Cluster expansion of a lattice gas on the two-sublattice honeycomb lattice: how to share the energy among clusters

The infinite two-sublattice honeycomb lattice consists of the integer points (x, y) with x − y ≡ 1 (type A) or 2 (type B) mod 3, with metric R² = x² + xy + y². Each site has an occupation n = 0 or 1, and H = Σ V nᵢnⱼ + Σ W nᵢnⱼnₖ − Σ μ nᵢ, counting each pair once, with couplings labelled by symmetry class. W₁ acts on every image of the triangle (1,0), (0,1), (0,2) (3/2 per site). W₂ acts on every image of the triangle (1,0), (2,0), (0,1) (3/2 per site).

class | R² | example | pairs per site
1 | 1 | (1,0) to (0,1), A–B | 3/2

Bound the ground-state energy per site, E₀, for (V₁, W₁, W₂, μ) = (4, −2, 1, 6), (5, 2, −1, 13) and (4, −1, 1, 13).

With spatial averages θ = ⟨n⟩, P = ⟨nᵢnⱼ⟩ and T = ⟨nᵢnⱼnₖ⟩, the energy per site is E = (3/2)V₁P₁ + (3/2)W₁T₁ + (3/2)W₂T₂ − (1/2)μθ_A − (1/2)μθ_B. If a cluster's energy ε averages to E over its symmetry images, then E₀ ≥ min ε. Equal shares divide each coefficient by the number of such terms in the cluster. Optimized shares, from a linear program, move weight between terms that are congruent under the lattice's symmetries. Consistent marginals also allow differences of congruent products that are not in H, which average to zero too. Every bound is checked exactly on all states. The clusters need not be nested, and a site's letter also stands for its value.

sites | cluster | terms in θ_A, θ_B, P₁, T₁, T₂ | states up to symmetry
6 | a (1,0), b (2,0), c (0,1), d (2,1), e (0,2), f (1,2) | 3, 3, 6, 3, 3 | 20
7 | a (1,−1), b (1,0), c (2,0), d (0,1), e (2,1), f (0,2), g (1,2) | 3, 4, 7, 3, 5 | 80
9 | a (1,−1), b (1,0), c (2,0), d (0,1), e (2,1), f (3,1), g (0,2), k (1,2), l (−1,3) | 3, 6, 9, 3, 9 | 120
12 | a (0,−2), b (2,−2), c (0,−1), d (1,−1), e (−2,0), f (−1,0), g (1,0), k (2,0), l (−1,1), m (0,1), o (−2,2), p (0,2) | 6, 6, 12, 9, 9 | 816

The 6-site cluster can be checked by hand. The table below lists its states up to symmetry, with their sums of the terms in θ_A, θ_B, P₁, T₁, T₂, and their energies.
For (4, −2, 1, 6), equal shares for (θ_A, θ_B, P₁, T₁, T₂) are (−1, −1, 1, −1, 1/2), which gives ε₁ ≥ −3.
For (5, 2, −1, 13), equal shares are (−13/6, −13/6, 5/4, 1, −1/2), which gives ε₂ ≥ −20/3.
For (4, −1, 1, 13), equal shares are (−13/6, −13/6, 1, −1/2, 1/2), which gives ε₃ ≥ −22/3.

abcdef | sums of its terms | 2ε₁ | 12ε₂ | 6ε₃
000000 | 0, 0, 0, 0, 0 | 0 | 0 | 0
000001 | 0, 1, 0, 0, 0 | −2 | −26 | −13
000010 | 1, 0, 0, 0, 0 | −2 | −26 | −13
000011 | 1, 1, 1, 0, 0 | −2 | −37 | −20
000110 | 2, 0, 0, 0, 0 | −4 | −52 | −26
000111 | 2, 1, 2, 1, 0 | −4 | −36 | −30
001001 | 0, 2, 0, 0, 0 | −4 | −52 | −26
001011 | 1, 2, 2, 0, 1 | −1 | −54 | −24
001100 | 1, 1, 0, 0, 0 | −4 | −52 | −26
001101 | 1, 2, 1, 0, 0 | −4 | −63 | −33
001110 | 2, 1, 1, 0, 0 | −4 | −63 | −33
001111 | 2, 2, 3, 1, 1 | −3 | −53 | −34
011001 | 0, 3, 0, 0, 0 | −6 | −78 | −39
011011 | 1, 3, 2, 0, 1 | −3 | −80 | −37
011110 | 2, 2, 2, 0, 0 | −4 | −74 | −40
011111 | 2, 3, 4, 1, 2 | −2 | −70 | −38
100110 | 3, 0, 0, 0, 0 | −6 | −78 | −39
100111 | 3, 1, 2, 1, 0 | −6 | −62 | −43
101111 | 3, 2, 4, 2, 1 | −5 | −52 | −44
111111 | 3, 3, 6, 3, 3 | −3 | −48 | −42

For (4, −2, 1, 6), take particles on type A and vacancies on type B. Its moments (θ_A, θ_B, P₁, T₁, T₂) are (1, 0, 0, 0, 0), so E₀ ≤ −3. The table gives a lowest state of each cluster under equal shares, and its lower bounds. Gaps, in brackets, are relative to the ordering energy (a uniformly random configuration’s energy minus this one’s), −27/16 + 3 = 21/16. Consistent marginals gain nothing over optimized shares on these clusters. An entry “same” repeats the bound to its left.

sites | lowest state | equal | optimized
6 | 011001 | −3 | same
7 | 0100111 | −85/28 (2.7%) | −3
9 | 010010110 | −19/6 (13%) | −3
12 | 011010010011 | −3 | same

So E₀ = −3. On 7 sites equal shares pick 0100111, which, averaged over the cluster's symmetries, gives ⟨a⟩ = 0 but ⟨g⟩ = 1, although these are congruent.

For (5, 2, −1, 13), take vacancies only at (1,0), (0,2), with periods (3,0), (0,3) (6-site √3×√3 cell). Its moments are (1/3, 1, 1/3, 0, 1/3), so E₀ ≤ −20/3. Gaps, in brackets, are relative to the ordering energy, −71/16 + 20/3 = 107/48. Consistent marginals gain nothing over optimized shares on these clusters.

sites | lowest state | equal | optimized
6 | 011011 | −20/3 | same
7 | 1011110 | −1187/168 (18%) | −20/3
9 | 110011101 | −29/4 (26%) | −20/3
12 | 110111010111 | −63/8 (54%) | −20/3

So E₀ = −20/3.

For (4, −1, 1, 13), take vacancies only at (0,1), with periods (3,0), (0,3) (6-site √3×√3 cell). Its moments are (1, 2/3, 2/3, 2/3, 1/3), so E₀ ≤ −22/3. Gaps, in brackets, are relative to the ordering energy, −5 + 22/3 = 7/3. Consistent marginals gain nothing over optimized shares on these clusters.

sites | lowest state | equal | optimized
6 | 101111 | −22/3 | same
7 | 1100111 | −215/28 (15%) | −22/3
9 | 110011101 | −31/4 (18%) | −22/3
12 | 110111010111 | −33/4 (39%) | −22/3

So E₀ = −22/3. On 7 sites equal shares pick 1100111, which gives ⟨bc⟩ = 0 but ⟨eg⟩ = 1.

The linear programs for the two largest clusters took 0.05 s on 9 sites and 0.3 s on 12 sites.